Raising a lower bound with dressed operators: one C=S bond and one lone pair of the cation [CH2+]SN with its C–S bond stretched to 1.85 Å

The cation CH₄NS⁺ (SMILES [CH2+]SN), with its C–S bond stretched from 1.61 to 1.85 Å. We keep 6 electrons in 5 localized RHF/cc-pVDZ orbitals, and freeze the other 26. Filled in the mean field: 1 = σ(C–S), 2 = π(C–S), 3 = p(N). Empty: 4 = π*(C–S), 5 = σ*(C–S).

Let a_p and b_p remove an up and a down electron from orbital p, and E_pq = a_p†a_q + b_p†b_q. Then H = Σ h_pq E_pq + ½ Σ (pq|rs) (E_pq E_rs − δ_qr E_ps) is defined by these rounded integrals, with h_pq = h_qp and (pq|rs) = (qp|rs) = (rs|pq). Any others are set to zero. That can drop small repulsion integrals, apart from their mean field, which we add to h. With that and the rounding, this H is only a model of the active space. Energies are in millihartree.
h11 = −2918, h22 = −2374, h33 = −2283, h44 = −2098, h55 = −2165, h15 = 67, h23 = −101, h24 = 72, h34 = 3
(11|11) = 617, (11|22) = 423, (11|33) = 257, (11|44) = 422, (11|55) = 528, (22|22) = 406, (22|33) = 261, (22|44) = 366, (22|55) = 398, (33|33) = 599, (33|44) = 257, (33|55) = 260, (44|44) = 443, (44|55) = 420, (55|55) = 504
(12|12) = 42, (13|13) = 2, (14|14) = 18, (15|15) = 130, (23|23) = 12, (24|24) = 104, (25|25) = 22, (34|34) = 41, (35|35) = 2, (45|45) = 26
(11|15) = 33, (11|23) = −16, (11|24) = 24, (11|34) = −40, (22|15) = −24, (22|24) = −35, (22|34) = −25, (33|15) = −31, (33|23) = 33, (33|24) = −32, (33|34) = 97, (44|15) = 66, (44|23) = −20, (44|24) = 65, (44|34) = −45, (55|15) = 42, (55|23) = −12, (55|24) = 23, (55|34) = −38
(12|13) = −6, (12|14) = 8, (12|25) = −10, (12|35) = −4, (12|45) = 27, (13|14) = −4, (13|25) = −2, (13|45) = −5, (14|25) = 16, (14|35) = −4, (14|45) = 13, (15|23) = −22, (15|24) = 89, (15|34) = −26, (23|24) = −25, (23|34) = 12, (24|34) = −26, (25|35) = −2, (35|45) = −5

E₀ is the lowest energy of this finite-basis H for 6 electrons with total spin 0. ⟨H⟩ is linear in the moments γ_pq = ⟨E_pq⟩ and Γ(pq|rs) = ⟨E_pq E_rs⟩ − δ_qr γ_ps, the spin-free one- and two-electron reduced density matrices (RDMs). As H is real, we can take the state to be real, with γ_pq = γ_qp and Γ(pq|rs) = Γ(rs|pq) = Γ(qp|sr). Minimizing ⟨H⟩ over all values of the moments that meet a chosen set of necessary conditions is a semidefinite program, and gives a lower bound (the variational 2-RDM method, or bootstrap).

Our operators are the excitations E_pq, the triplet excitations M_pq = √6 b_p†a_q, the singlet pairs S_pq = b_q a_p + b_p a_q, the triplet pairs T_pq = √6 a_q a_p, the hole pairs S† and T†, and c_p = √2 a_p and c†. The square roots only clear fractions. Averaging a state over all directions of its spin leaves γ and Γ unchanged, so we always do so, for trial states too. Then γ and Γ determine the averages of our operators' products, through ⟨a_p†a_q⟩ = γ_pq/2, ⟨a_p†b_r†b_s a_q⟩ = [2Γ(pq|rs) + Γ(ps|rq)]/6 and ⟨a_p†a_r†a_s a_q⟩ = [Γ(pq|rs) − Γ(ps|rq)]/6, and the same with a and b exchanged.

The N-representability conditions that we impose are:
- Sum rules, two for the number of electrons and one for the total spin: Σ γ_pp = 6, Σ_r Γ(pq|rr) = 5γ_pq and Σ_r Γ(pr|rq) = −γ_pq.
- The square O†O has ⟨O†O⟩ ≥ 0 for every real combination O of the operators in a chosen basis, so that their moment matrix ⟨A†B⟩ is positive semidefinite. It has a block for each type of operator, and the constant 1 counts as type E. Complete blocks give the P (S, T), Q (S†, T†) and G (E, M) conditions.

For a cubic operator O, the three-body terms cancel in the anticommutator {O†, O} = O†O + OO†, which we take as its square. So ⟨{O†, O}⟩ ≥ 0 is one more condition on the same moments (Erdahl). Cubic operators in the basis get blocks of their own, with entries ⟨{A†, B}⟩. The blocks Ec and Ma hold the products E_pq c_r (spin 1/2) and M_pq a_r (spin 3/2), and if complete they give the T2 condition. Sc and Ta hold S_pq c_r (spin 1/2) and T_pq a_r (spin 3/2), and give T1. Not all are independent, as S_pq c_r + S_qr c_p + S_rp c_q = 0.

This H is small enough to diagonalize, so we do that first. To make a trial state, we take the main kets of the exact lowest state, and optimize and round their amplitudes. This trial state, which we don't normalize, gives an upper bound. In its kets, pq creates the singlet pair a_p†b_q† + a_q†b_p†, and pp creates a_p†b_p†.
ψ = 1000|11 22 33⟩ − 208|11 33 44⟩ − 90|11 23 44⟩ − 82|22 33 55⟩ + 79|11 24 33⟩ − 67|11 22 44⟩ − 46|11 22 34⟩ − 41|15 24 33⟩ + 33|12 33 45⟩ + 26|33 44 55⟩ − 24|11 33 55⟩ + 19|15 33 44⟩ − 18|15 22 33⟩ − 13|13 22 45⟩ + 12|15 22 34⟩ + 12|23 44 55⟩ − 10|22 33 44⟩ + 7|22 44 55⟩ + 6|15 22 44⟩ + 5|15 23 44⟩ − 4|11 23 55⟩ + 4|22 34 55⟩
Its energy is U ≈ −9938.534, and its correlation energy, counted from its first ket, is 63. The orbitals hold 1.97, 1.88, 1.97, 0.15 and 0.03 electrons. By the gap we mean U minus the lower bound, and by a gain or loss a rise or fall of the lower bound. We also use E₀ to judge our progress and decide when to stop.

We start with every linear and quadratic operator in the basis. The bound is then −9940.735.

The solver's cost grows with the size of the moment matrix, so here we add dressed operators: fixed combinations of up to 4 terms, each of which takes only one row. To find candidates, we take the matrix that each cubic block would have if it were complete, as 1 − θ times its value at the minimizer plus θ times its value in ψ. We search it for small submatrices with a negative eigenvalue, and round the lowest eigenvectors of the most promising. There are three ways to use each: imposing only its own square, adding it to the basis as one operator, so that it can mix with the others in its block, and adding each of its terms separately. Each way includes the one before. At each step we try each candidate as one operator, and keep the one that gains most. Afterwards we compare the three ways for the winner and a random sample of the others. Choices are made before rounding, and ties or very near ties are broken arbitrarily. Gains, losses and computed bounds follow from the rounded gaps, so a very small gain or loss shows as zero. Moments, matrix entries, weights and other diagnostics are each rounded from unrounded values, so they can disagree in the last digits, or show as zero when small. Numbers are computed in floating point unless they are called proved. Proved bounds are rounded outwards, and the windows between them come from the printed numbers, as do percentages. By the minimizer we mean the optimal moments, taken near their analytic centre if they aren't unique.

The dual solution is a certificate: it writes ⟨H⟩ as the bound plus nonnegative terms, such as weighted squares. A term's slack is its value in ψ, so the slacks add up to the gap and show where the bound, or ψ, falls short. In a tight certificate, an operator's square can therefore have a large weight only if the operator nearly annihilates ψ. A certificate's split into squares isn't unique, so squares that we quote in different places can come from different splits. If a square averages to −v at the minimizer, forcing it up to zero should raise the bound by about kv²/2, where k is its stiffness. A new operator often gains more than that, since it allows other squares too. One extra solve gives the stiffness of every square: 1/k = gᵀ(∇²Φ)⁻¹g, where g is the gradient of that average with respect to the independent moments, and Φ = −μ Σ log det is the interior-point solver's barrier, summed over the blocks and scalar inequalities, at the central path's point with μ = gap/200.

Step 1. The gap is 2.201. We try 11 candidates, and show 5.
Slack in each block or other part of the certificate, leaving out any that rounds to zero: E 1.76, M 0.12, S 0.03, S† 0.11, T† 0.18.
Terms with most slack, taking at most one from each block: the square of E15 + 0.78 E24 − 0.35 E32 + 0.28 E42 + … with weight 180 has 0.9; the square of T15† + 0.7 T24† − 0.03 T23† with weight 63 has 0.18.
The off-diagonal moments that lower the minimizer's energy most, relative to ψ, are Γ(15|15) = −0.180 (−0.163 in ψ; coefficient 130 in ⟨H⟩, counting every term with this moment), Γ(15|24) = −0.218 (−0.207 in ψ; coefficient 178 in ⟨H⟩), Γ(24|24) = −0.396 (−0.380 in ψ; coefficient 104 in ⟨H⟩) and γ23 = 0.0608 (0.0575 in ψ; coefficient −202 in ⟨H⟩).
The minimizer has Γ(44|44) = 0.131 (0.119 in ψ) and Γ(14|41) = −0.158 (−0.148 in ψ; coefficient 18 in ⟨H⟩). For A = M44a5, B = M42a5, C = M11a5 and D = M41a4,
⟨{A†, A}⟩ = 3γ44 − 3Γ(44|44) − Γ(44|55) − 2Γ(45|54) = 0.056
⟨{A†, B}⟩ = −3Γ(24|44) + Γ(24|55) − Γ(25|54) = 0.136, ⟨{B†, B}⟩ = 3γ44 − 2Γ(22|44) + Γ(22|55) − Γ(24|42) − Γ(25|52) − 2Γ(44|55) − Γ(45|54) = 0.355
⟨{A†, C}⟩ = −Γ(11|44) − 2Γ(14|41) = 0.021, ⟨{B†, C}⟩ = −Γ(11|24) − 2Γ(12|41) = 0.009, ⟨{C†, C}⟩ = 3γ11 − 3Γ(11|11) − Γ(11|55) − 2Γ(15|51) = 0.011
⟨{A†, D}⟩ = 2Γ(14|45) + Γ(15|44) = −0.017, ⟨{B†, D}⟩ = Γ(12|45) − Γ(15|42) = −0.136, ⟨{C†, D}⟩ = −2Γ(14|45) − Γ(15|44) = 0.017, ⟨{D†, D}⟩ = 3γ44 − Γ(11|44) − 2Γ(14|41) − 3Γ(44|44) = 0.11
So O = A − 0.5B − 0.4C − 0.3D has ⟨{O†, O}⟩ = −0.019, against 0.0056 in ψ.
θ | O | ⟨{O†, O}⟩ | in ψ | k | kv²/2 | gain from its square | as one operator | as separate terms
0 | E41c5 + 0.2 E21c5 − 0.1 E45c1 | −0.0050 | 0.0032 | 4600 | 0.058 | 0.056 | 0.056 | 0.061
0 | E41c5 − 0.1 E45c5 | −0.0041 | 0.0030 | 5800 | 0.049 | 0.048 | 0.048 | 0.048
0.7 | E41c5 − 0.1 E45c5 + 0.1 E51c4 + 0.1 E54c1 | −0.0052 | 0.0011 | 7300 | 0.10 | 0.116 | 0.116 | 0.123
0 | M44a5 − 0.5 M42a5 − 0.4 M11a5 − 0.3 M41a4 | −0.019 | 0.0056 | 740 | 0.13 | 0.104 | 0.104 | 0.124
0.7 | M44a5 − 0.9 M11a5 + 0.9 M51a5 − 0.5 M42a5 | −0.031 | 0.0033 | 370 | 0.18 | 0.127 | 0.127 | 0.131
We keep M44a5 − 0.9 M11a5 + 0.9 M51a5 − 0.5 M42a5.

Step 2. The gap is 2.074. We try 12 candidates, and show 5.
The minimizer has Γ(11|44) = 0.294 (0.279 in ψ). For A = M41a5, B = M11a2 and C = M12a5,
⟨{A†, A}⟩ = 3γ44 − 2Γ(11|44) + Γ(11|55) − Γ(14|41) − Γ(15|51) − 2Γ(44|55) − Γ(45|54) = 0.000
⟨{A†, B}⟩ = −Γ(12|54) − 2Γ(14|52) = 0.013, ⟨{B†, B}⟩ = 3γ11 − 3Γ(11|11) − Γ(11|22) − 2Γ(12|21) = 0.030
⟨{A†, C}⟩ = −3Γ(12|14) = 0.000, ⟨{B†, C}⟩ = 3Γ(11|15) + Γ(12|25) − Γ(15|22) = −0.06, ⟨{C†, C}⟩ = 3γ11 − 2Γ(11|22) − 2Γ(11|55) − Γ(12|21) − Γ(15|51) + Γ(22|55) − Γ(25|52) = 0.37
So O = A − 0.5B − 0.1C has ⟨{O†, O}⟩ = −0.0078, against 0.0022 in ψ.
θ | O | ⟨{O†, O}⟩ | in ψ | k | kv²/2 | gain from its square | as one operator | as separate terms
0 | M41a5 − 0.6 M11a2 − 0.3 M54a5 − 0.1 M12a5 | −0.011 | 0.0032 | 1800 | 0.11 | 0.178 | 0.178 | 0.227
0 | M41a5 − 0.5 M11a2 − 0.1 M12a5 | −0.0078 | 0.0022 | 2300 | 0.070 | 0.155 | 0.155 | 0.179
0 | S55c1 + 0.7 S25c4 − 0.5 S24c5 − 0.07 S44c5 | −0.020 | 0.0047 | 620 | 0.12 | 0.189 | 0.189 | 0.263
0.7 | S55c1 + 0.5 S25c4 − 0.3 S24c5 − 0.05 S44c5 | −0.014 | 0.0018 | 1400 | 0.14 | 0.218 | 0.218 | 0.263
0 | S11c5 − 0.4 S24c1 + 0.2 S34c1 − 0.1 S44c1 | −0.010 | 0.0047 | 1400 | 0.070 | 0.076 | 0.076 | 0.141
We keep S55c1 + 0.5 S25c4 − 0.3 S24c5 − 0.05 S44c5. To see why S24c5 and S44c5 go together, note that (S24c5)†|11 24 33⟩ = −(S44c5)†|11 22 33⟩. These kets have amplitudes 79 and 1000 in ψ, so they cancel in the adjoint of S24c5 + 0.079 S44c5. Its square averages to 0.048 in ψ, against 0.10 for S24c5 alone.

Step 3. The gap is 1.856. We try 12 candidates, and show 5.
The minimizer has Γ(25|52) = −0.034 (−0.030 in ψ; coefficient 22 in ⟨H⟩) and γ55 = 0.0359 (0.0331 in ψ). For A = S25c1, B = S14c5, C = S12c5 and D = S35c1,
⟨{A†, A}⟩ = 4 − 2γ11 − 2γ22 − 2γ55 + Γ(11|22) + Γ(11|55) + 2Γ(22|55) + 2Γ(25|52) = −0.0012
⟨{A†, B}⟩ = γ24 − Γ(11|24) − Γ(12|41) − Γ(24|55) − Γ(25|54) = 0.0016, ⟨{B†, B}⟩ = 4 − 2γ11 − 2γ44 − 2γ55 + 2Γ(11|44) + Γ(11|55) + 2Γ(14|41) + Γ(44|55) = 0.000
⟨{A†, C}⟩ = −2 + γ11 + γ22 + γ55 − Γ(11|22) − Γ(12|21) + Γ(15|51) − Γ(22|55) − Γ(25|52) = 0.010, ⟨{B†, C}⟩ = −2γ24 + 2Γ(11|24) + 2Γ(12|41) + Γ(24|55) = −0.008, ⟨{C†, C}⟩ = 4 − 2γ11 − 2γ22 − 2γ55 + 2Γ(11|22) + Γ(11|55) + 2Γ(12|21) + Γ(22|55) = 0.042
⟨{A†, D}⟩ = −2γ23 + Γ(11|23) + 2Γ(23|55) + 2Γ(25|53) = 0.007, ⟨{B†, D}⟩ = γ34 − Γ(11|34) − Γ(13|41) − Γ(34|55) − Γ(35|54) = −0.001, ⟨{C†, D}⟩ = γ23 − Γ(11|23) − Γ(12|31) − Γ(23|55) − Γ(25|53) = 0.001, ⟨{D†, D}⟩ = 4 − 2γ11 − 2γ33 − 2γ55 + Γ(11|33) + Γ(11|55) + 2Γ(33|55) + 2Γ(35|53) = 0.016
So O = A − 0.6B − 0.3C − 0.3D has ⟨{O†, O}⟩ = −0.011, against 0.0011 in ψ.
θ | O | ⟨{O†, O}⟩ | in ψ | k | kv²/2 | gain from its square | as one operator | as separate terms
0.7 | E41c5 − 0.1 E45c5 + 0.08 E51c4 + 0.08 E54c1 | −0.0026 | 0.0010 | 9900 | 0.033 | 0.045 | 0.045 | 0.045
0.7 | S25c4 − 0.4 S35c4 − 0.05 S44c5 | −0.0090 | 0.00037 | 2900 | 0.12 | 0.127 | 0.130 | 0.150
0 | S25c1 − 0.6 S14c5 − 0.3 S12c5 − 0.3 S35c1 | −0.011 | 0.0011 | 1900 | 0.11 | 0.143 | 0.143 | 0.173
0 | S25c1 − 0.4 S35c1 | −0.0044 | 0.0020 | 4100 | 0.040 | 0.063 | 0.063 | 0.067
0 | S25c4 − 0.7 S11c5 − 0.4 S35c4 + 0.2 S22c5 | −0.013 | 0.0020 | 1300 | 0.11 | 0.105 | 0.111 | 0.165
We keep S25c1 − 0.6 S14c5 − 0.3 S12c5 − 0.3 S35c1. Since S35c1 takes an electron from the nearly empty σ*(C–S), and its adjoint puts an electron into the nearly full p(N), both nearly annihilate ψ, and its square averages to only 0.018 there.

Step 4. The gap is 1.713. We try 10 candidates, and show 4.
The minimizer has γ55 = 0.0365 (0.0331 in ψ). For A = S55c1 and B = S22c1,
⟨{A†, A}⟩ = 8 − 4γ11 − 8γ55 + 4Γ(11|55) + 4Γ(55|55) = 0.0011
⟨{A†, B}⟩ = 4Γ(25|25) = −0.186, ⟨{B†, B}⟩ = 8 − 4γ11 − 8γ22 + 4Γ(11|22) + 4Γ(22|22) = 7.27
So O = A + 0.03B has ⟨{O†, O}⟩ = −0.0035, against 0.0012 in ψ.
θ | O | ⟨{O†, O}⟩ | in ψ | k | kv²/2 | gain from its square | as one operator | as separate terms
0 | E41c5 − 0.1 E45c5 + 0.07 E51c4 + 0.07 E54c1 | −0.0016 | 0.0011 | 10000 | 0.013 | 0.017 | 0.017 | 0.018
0.7 | M11a5 − 0.9 M44a5 + 0.08 M24a5 − 0.04 M34a5 | −0.010 | 0.0007 | 1000 | 0.050 | 0.056 | 0.063 | 0.073
0 | M41a5 − 0.8 M21a5 + 0.1 M51a4 | −0.0033 | 0.0022 | 3400 | 0.019 | 0.025 | 0.025 | 0.027
0 | S55c1 + 0.03 S22c1 | −0.0035 | 0.0012 | 6300 | 0.039 | 0.048 | 0.066 | 0.066
We keep S55c1 + 0.03 S22c1. Note that S55c1|11 33 55⟩ = S22c1|11 22 33⟩. These kets have amplitudes −24 and 1000 in ψ, so they cancel in S55c1 + 0.024 S22c1. Its square averages to 0.00091 in ψ, against 0.0051 for S55c1 alone.

Step 5. The gap is 1.647. We try 9 candidates, and show 5.
The minimizer has Γ(25|52) = −0.034 (−0.030 in ψ; coefficient 22 in ⟨H⟩) and γ23 = 0.0601 (0.0575 in ψ; coefficient −202 in ⟨H⟩). For A = E25c1, B = E35c1 and C = E52c1,
⟨{A†, A}⟩ = 2γ22 − Γ(11|22) + Γ(11|55) + 2Γ(25|52) = 0.0027
⟨{A†, B}⟩ = 2γ23 − Γ(11|23) + 2Γ(25|53) = 0.0047, ⟨{B†, B}⟩ = 2γ33 − Γ(11|33) + Γ(11|55) + 2Γ(35|53) = 0.017
⟨{A†, C}⟩ = 2Γ(25|25) = −0.090, ⟨{B†, C}⟩ = 2Γ(25|35) = 0.015, ⟨{C†, C}⟩ = 2γ55 + Γ(11|22) − Γ(11|55) + 2Γ(25|52) = 3.68
So O = A − 0.3B + 0.03C has ⟨{O†, O}⟩ = −0.00095, against 0.0023 in ψ.
θ | O | ⟨{O†, O}⟩ | in ψ | k | kv²/2 | gain from its square | as one operator | as separate terms
0 | E25c1 − 0.3 E35c1 + 0.1 E21c1 + 0.03 E52c1 | −0.0019 | 0.0010 | 5800 | 0.010 | 0.013 | 0.013 | 0.015
0 | E25c1 − 0.3 E35c1 + 0.03 E52c1 | −0.00095 | 0.0023 | 5400 | 0.002 | 0.003 | 0.003 | 0.004
0 | M44a5 − 0.2 M21a4 − 0.09 M24a5 + 0.05 M34a5 | −0.0044 | 0.0044 | 7400 | 0.072 | 0.080 | 0.081 | 0.111
0 | M41a5 − 0.3 M11a4 − 0.3 M52a5 − 0.16 M12a5 | −0.0022 | 0.0026 | 4100 | 0.010 | 0.009 | 0.009 | 0.012
0 | S55c1 + 0.4 S14c2 − 0.2 S14c3 + 0.04 S22c1 | −0.0011 | 0.0035 | 1200 | 0.001 | 0.001 | 0.004 | 0.005
We keep M44a5 − 0.2 M21a4 − 0.09 M24a5 + 0.05 M34a5. Note that (M44a5)†|11 24 33⟩ = (M24a5)†|11 22 33⟩. These kets have amplitudes 79 and 1000 in ψ, so they cancel in the adjoint of M44a5 − 0.079 M24a5. Its square averages to 0.030 in ψ, against 0.065 for M44a5 alone.

Step 6. The gap is 1.566. We try 11 candidates, and show 6.
Slack by part: E 0.94, M 0.07, S 0.08, S† 0.21, T† 0.09, Ma 0.13, Sc 0.05.
Terms with most slack: the square of E15 + 0.45 E24 + 0.21 E42 + 0.18 E44 + … with weight 282 has 0.59; the square of M44a5 − 0.18 M21a4 − 0.09 M11a5 + 0.09 M51a5 + … with weight 33 has 0.12.
The minimizer has Γ(44|55) = 0.0242 (0.0219 in ψ) and Γ(15|51) = 0.0119 (0.0101 in ψ; coefficient 130 in ⟨H⟩). For A = M41a5, B = M52a5 and C = M12a5,
⟨{A†, A}⟩ = 3γ44 − 2Γ(11|44) + Γ(11|55) − Γ(14|41) − Γ(15|51) − 2Γ(44|55) − Γ(45|54) = 0.0025
⟨{A†, B}⟩ = −2Γ(12|54) − Γ(14|52) = 0.0161, ⟨{B†, B}⟩ = 3γ55 − Γ(22|55) − 2Γ(25|52) − 3Γ(55|55) = 0.069
⟨{A†, C}⟩ = −3Γ(12|14) = 0.000, ⟨{B†, C}⟩ = 3γ15 − Γ(12|25) − 2Γ(15|22) − 3Γ(15|55) = −0.068, ⟨{C†, C}⟩ = 3γ11 − 2Γ(11|22) − 2Γ(11|55) − Γ(12|21) − Γ(15|51) + Γ(22|55) − Γ(25|52) = 0.36
So O = A − 0.3B − 0.05C has ⟨{O†, O}⟩ = −0.0021, against 0.00087 in ψ.
θ | O | ⟨{O†, O}⟩ | in ψ | k | kv²/2 | gain from its square | as one operator | as separate terms
0.7 | M41a5 − 0.3 M52a5 − 0.04 M12a5 + 0.01 M14a5 | −0.0033 | 0.00040 | 6100 | 0.033 | 0.063 | 0.063 | 0.068
0 | M41a5 − 0.4 M52a5 − 0.3 M11a4 − 0.2 M12a5 | −0.0043 | 0.0029 | 3900 | 0.036 | 0.048 | 0.048 | 0.066
0 | M51a5 − 0.2 M42a5 | −0.0011 | 0.0031 | 16000 | 0.010 | 0.013 | 0.073 | 0.077
0 | M41a5 − 0.3 M52a5 − 0.05 M12a5 | −0.0021 | 0.00087 | 6600 | 0.015 | 0.029 | 0.029 | 0.031
0 | S25c1 − 0.3 S35c1 − 0.2 S12c5 − 0.1 S45c1 | −0.0023 | 0.00068 | 9700 | 0.026 | 0.030 | 0.033 | 0.037
0 | S25c1 − 0.3 S35c1 − 0.2 S12c5 | −0.0016 | 0.0017 | 11000 | 0.014 | 0.017 | 0.025 | 0.029
We keep M51a5 − 0.2 M42a5.

Step 7. The gap is 1.493. We try 7 candidates, and show 6.
The minimizer has γ55 = 0.0359 (0.0331 in ψ). For A = S11c5, B = S24c1, C = S34c1 and D = S44c1,
⟨{A†, A}⟩ = 8 − 8γ11 − 4γ55 + 4Γ(11|11) + 4Γ(11|55) = 0.0029
⟨{A†, B}⟩ = −2Γ(12|54) − 2Γ(14|52) = 0.0171, ⟨{B†, B}⟩ = 4 − 2γ11 − 2γ22 − 2γ44 + Γ(11|22) + Γ(11|44) + 2Γ(22|44) + 2Γ(24|42) = 0.142
⟨{A†, C}⟩ = −2Γ(13|54) − 2Γ(14|53) = −0.005, ⟨{B†, C}⟩ = −2γ23 + Γ(11|23) + 2Γ(23|44) + 2Γ(24|43) = 0.068, ⟨{C†, C}⟩ = 4 − 2γ11 − 2γ33 − 2γ44 + Γ(11|33) + Γ(11|44) + 2Γ(33|44) + 2Γ(34|43) = 0.25
⟨{A†, D}⟩ = −4Γ(14|54) = −0.002, ⟨{B†, D}⟩ = −4γ24 + 2Γ(11|24) + 4Γ(24|44) = −0.165, ⟨{C†, D}⟩ = −4γ34 + 2Γ(11|34) + 4Γ(34|44) = 0.08, ⟨{D†, D}⟩ = 8 − 4γ11 − 8γ44 + 4Γ(11|44) + 4Γ(44|44) = 0.53
So O = A − 0.3B + 0.1C − 0.1D has ⟨{O†, O}⟩ = −0.0030, against 0.0021 in ψ.
θ | O | ⟨{O†, O}⟩ | in ψ | k | kv²/2 | gain from its square | as one operator | as separate terms
0 | M41a5 − 0.4 M52a5 − 0.1 M12a5 + 0.02 M14a5 | −0.0029 | 0.0020 | 4800 | 0.020 | 0.021 | 0.021 | 0.040
0 | M41a5 − 0.3 M52a5 + 0.02 M14a5 | −0.0024 | 0.0012 | 5900 | 0.017 | 0.020 | 0.020 | 0.023
0.7 | M41a5 − 0.2 M52a5 + 0.04 M51a4 + 0.01 M14a5 | −0.0025 | 0.00040 | 5800 | 0.018 | 0.019 | 0.019 | 0.023
0 | M41a5 − 0.4 M52a5 − 0.2 M11a4 − 0.15 M12a5 | −0.0033 | 0.0019 | 5100 | 0.028 | 0.029 | 0.029 | 0.036
0 | M41a5 − 0.2 M52a5 + 0.1 M13a5 + 0.1 M53a5 | −0.0016 | 0.0013 | 5400 | 0.007 | 0.007 | 0.007 | 0.012
0 | S11c5 − 0.3 S24c1 + 0.1 S34c1 − 0.1 S44c1 | −0.0030 | 0.0021 | 2900 | 0.013 | 0.014 | 0.020 | 0.023
We keep M41a5 − 0.4 M52a5 − 0.2 M11a4 − 0.15 M12a5. Since M41a5 takes an electron from the nearly empty σ*(C–S), and its adjoint puts an electron into the nearly full σ(C–S), both nearly annihilate ψ, and its square averages to only 0.0038 there.

Step 8. The gap is 1.464. We try 7 candidates, and show 5.
The minimizer has Γ(44|55) = 0.0248 (0.0219 in ψ) and Γ(44|44) = 0.1220 (0.1189 in ψ). For A = M41a5, B = M42a4, C = M43a4 and D = M33a4,
⟨{A†, A}⟩ = 3γ44 − 2Γ(11|44) + Γ(11|55) − Γ(14|41) − Γ(15|51) − 2Γ(44|55) − Γ(45|54) = 0.00352
⟨{A†, B}⟩ = Γ(12|54) − Γ(14|52) = −0.00615, ⟨{B†, B}⟩ = 3γ44 − Γ(22|44) − 2Γ(24|42) − 3Γ(44|44) = 0.0252
⟨{A†, C}⟩ = Γ(13|54) − Γ(14|53) = 0.00188, ⟨{B†, C}⟩ = −Γ(23|44) − 2Γ(24|43) = 0.0298, ⟨{C†, C}⟩ = 3γ44 − Γ(33|44) − 2Γ(34|43) − 3Γ(44|44) = 0.0743
⟨{A†, D}⟩ = 0, ⟨{B†, D}⟩ = −2Γ(23|34) − Γ(24|33) = −0.0243, ⟨{C†, D}⟩ = 3γ34 − 3Γ(33|34) − 3Γ(34|44) = −0.0421, ⟨{D†, D}⟩ = 3γ33 − 3Γ(33|33) − Γ(33|44) − 2Γ(34|43) = 0.047
So O = A + 0.6B − 0.2C + 0.1D has ⟨{O†, O}⟩ = −0.00048, against 0.0012 in ψ.
θ | O | ⟨{O†, O}⟩ | in ψ | k | kv²/2 | gain from its square | as one operator | as separate terms
0 | M41a5 − 0.34 M52a5 − 0.05 M12a5 + 0.02 M14a5 | −0.00091 | 0.00089 | 15000 | 0.006 | 0.009 | 0.020 | 0.022
0 | M21a5 − 0.5 M11a4 − 0.2 M12a5 − 0.2 M52a5 | −0.0019 | 0.0029 | 4100 | 0.007 | 0.010 | 0.010 | 0.031
0 | M21a5 − 0.5 M31a5 − 0.2 M11a4 | −0.00044 | 0.0010 | 9400 | 0.001 | 0.002 | 0.015 | 0.018
0 | M41a5 + 0.6 M42a4 − 0.2 M43a4 + 0.1 M33a4 | −0.00048 | 0.0012 | 9600 | 0.001 | 0.002 | 0.029 | 0.032
0 | S11c5 − 0.28 S24c1 + 0.12 S34c1 − 0.1 S44c1 | −0.00025 | 0.0018 | 4800 | <0.001 | 0.000 | 0.002 | 0.006
We keep M41a5 + 0.6 M42a4 − 0.2 M43a4 + 0.1 M33a4.

Step 9. The gap is 1.435. We try 5 candidates.
The minimizer has Γ(22|55) = 0.050 (0.045 in ψ). For A = M21a5, B = M31a5, C = M11a4 and D = M13a5,
⟨{A†, A}⟩ = 3γ22 − 2Γ(11|22) + Γ(11|55) − Γ(12|21) − Γ(15|51) − 2Γ(22|55) − Γ(25|52) = 0.0034
⟨{A†, B}⟩ = 3γ23 − 2Γ(11|23) − Γ(12|31) − 2Γ(23|55) − Γ(25|53) = 0.0011, ⟨{B†, B}⟩ = 3γ33 − 2Γ(11|33) + Γ(11|55) − Γ(13|31) − Γ(15|51) − 2Γ(33|55) − Γ(35|53) = 0.0036
⟨{A†, C}⟩ = −2Γ(12|54) − Γ(14|52) = 0.0152, ⟨{B†, C}⟩ = −2Γ(13|54) − Γ(14|53) = −0.0030, ⟨{C†, C}⟩ = 3γ11 − 3Γ(11|11) − Γ(11|44) − 2Γ(14|41) = 0.071
⟨{A†, D}⟩ = −3Γ(12|13) = 0.0042, ⟨{B†, D}⟩ = −3Γ(13|13) = −0.004, ⟨{C†, D}⟩ = Γ(13|45) − Γ(15|43) = 0.055, ⟨{D†, D}⟩ = 3γ11 − 2Γ(11|33) − 2Γ(11|55) − Γ(13|31) − Γ(15|51) + Γ(33|55) − Γ(35|53) = 0.12
So O = A − 0.4B − 0.3C + 0.1D has ⟨{O†, O}⟩ = −0.0013, against 0.0012 in ψ.
θ | O | ⟨{O†, O}⟩ | in ψ | k | kv²/2 | gain from its square | as one operator | as separate terms
0 | M21a5 − 0.5 M11a4 − 0.2 M12a5 − 0.2 M52a5 | −0.0028 | 0.0029 | 4100 | 0.016 | 0.016 | 0.039 | 0.050
0 | M21a5 − 0.4 M31a5 − 0.3 M11a4 + 0.1 M13a5 | −0.0013 | 0.0012 | 16000 | 0.014 | 0.024 | 0.036 | 0.043
0 | M21a5 − 0.3 M11a4 + 0.1 M13a5 + 0.1 M42a4 | −0.00076 | 0.0018 | 21000 | 0.006 | 0.009 | 0.017 | 0.024
0 | M21a5 − 0.3 M11a4 + 0.1 M13a5 | −0.00061 | 0.0020 | 22000 | 0.004 | 0.006 | 0.014 | 0.020
0 | M21a5 − 0.4 M31a5 − 0.2 M11a4 | −0.00067 | 0.00093 | 11000 | 0.002 | 0.004 | 0.015 | 0.018
We keep M21a5 − 0.5 M11a4 − 0.2 M12a5 − 0.2 M52a5.

Step 10. The gap is 1.396. We try 6 candidates, and show 5.
θ | O | ⟨{O†, O}⟩ | in ψ | k | kv²/2 | gain from its square | as one operator | as separate terms
0 | M44a5 − 0.24 M21a4 − 0.08 M24a5 + 0.05 M34a5 | −0.00054 | 0.0045 | 30000 | 0.004 | 0.004 | 0.024 | 0.038
0 | M21a5 − 0.5 M31a5 − 0.3 M11a4 + 0.1 M13a5 | −0.00087 | 0.0013 | 15000 | 0.006 | 0.010 | 0.044 | 0.054
0 | M21a5 − 0.6 M31a5 − 0.24 M11a4 | −0.00030 | 0.0012 | 9200 | <0.001 | 0.000 | 0.026 | 0.037
0 | S55c1 − 0.22 S24c5 − 0.017 S44c5 + 0.01 S22c1 | −0.00021 | 0.00021 | 43000 | 0.001 | 0.002 | 0.003 | 0.004
0 | S45c1 − 0.34 S15c2 + 0.26 S55c2 − 0.04 S11c2 | −0.00038 | 0.0044 | 8100 | 0.001 | 0.000 | 0.005 | 0.006
We keep M21a5 − 0.5 M31a5 − 0.3 M11a4 + 0.1 M13a5.

Step 11. The gap is 1.352. We try 2 candidates.
θ | O | ⟨{O†, O}⟩ | in ψ | k | kv²/2 | gain from its square | as one operator | as separate terms
0 | M44a5 − 0.25 M21a4 − 0.08 M24a5 + 0.047 M34a5 | −0.00056 | 0.0046 | 26000 | 0.004 | 0.005 | 0.024 | 0.036
0 | S45c1 − 0.34 S15c2 + 0.26 S55c2 − 0.036 S11c2 | −0.00014 | 0.0044 | 6900 | <0.001 | 0.001 | 0.004 | 0.004
We keep M44a5 − 0.25 M21a4 − 0.08 M24a5 + 0.047 M34a5.

Step 12. The gap is 1.328. We try 1 candidate.
θ | O | ⟨{O†, O}⟩ | in ψ | k | kv²/2 | gain from its square | as one operator | as separate terms
0 | M41a5 − 0.3 M52a5 + 0.2 M54a5 + 0.02 M14a5 | −0.00033 | 0.00053 | 7300 | <0.001 | 0.001 | 0.017 | 0.046
We keep M41a5 − 0.3 M52a5 + 0.2 M54a5 + 0.02 M14a5.

Step 13. The gap is 1.311. We try 3 candidates.
θ | O | ⟨{O†, O}⟩ | in ψ | k | kv²/2 | gain from its square | as one operator | as separate terms
0 | M11a2 + 0.9 M41a5 − 0.8 M52a5 − 0.2 M11a3 | −0.00067 | 0.0023 | 4600 | 0.001 | 0.000 | 0.006 | 0.022
0 | S55c1 + 0.2 S35c4 + 0.2 S45c2 + 0.01 S22c1 | −0.00047 | 0.00052 | 9300 | 0.001 | 0.001 | 0.002 | 0.002
0 | S55c1 − 0.3 S34c5 − 0.17 S24c1 − 0.16 S44c1 | −0.00031 | 0.0024 | 2100 | <0.001 | 0.000 | 0.000 | 0.000
We keep M11a2 + 0.9 M41a5 − 0.8 M52a5 − 0.2 M11a3.

With 13 dressed operators, the bound is −9939.839 and the gap is 1.305. We stop here, because our limited search finds no candidate that gains much, though a wider one might. The operators' squares alone would leave a gap of 1.465, and their separate terms (30 operators) would leave 1.219.
For comparison, a greedy search with up to 13 plain operators, which also adds many operators at once and prunes them, picks these, with the gap after each: M21a4, M24a5, M34a5 and M44a5 → 1.871; M12a4 → 1.685; M11a5 → 1.616; M13a4 → 1.515; M52a4 → 1.452; M52a3 → 1.356; M21a2, M21a3, M31a4 and M51a5 → 1.221.

Completing every cubic block would leave a gap of 0.103.

The sum-of-squares certificate for the conditions that we chose, rounded to rational numbers and verified in exact arithmetic, proves E₀ ≥ −9939.839. These are some of its main squares:
weight | operator | slack
320 | E15 + 0.34 E24 + 0.22 E44 − 0.33 + … | 0.54
105 | S11† + 0.15 S22† + 0.09 S55† + 0.08 S23† + … | 0.06
41 | E45 + 0.77 E21 − 0.63 E12 + 0.49 E31 + … | 0.08
35 | M24 − 0.22 M44 − 0.19 M42 − 0.19 M33 + … | 0.05
19 | E24 − 0.93 E32 − 0.85 E22 + 3.18 + … | 0.07
14 | S55 + 0.99 S44 + 0.22 S22 − 0.17 S23 + … | 0.03
The operator S22† + 2.1 S23† puts an electron into the combination of orbitals φ2 + 2.1φ3 (where φ_p is orbital p), which already holds 2.00 electrons. So its square averages to only 0.0027 in ψ, against 0.16 for S22† alone.

With the trial state, we have proved −9939.839 ≤ E₀ ≤ −9938.533, a window of 1.306, or 2.1% of ψ's correlation energy. Our earlier diagonalization gave E₀ ≈ −9938.562, so the lower bound is off by 1.277 and the upper by 0.029.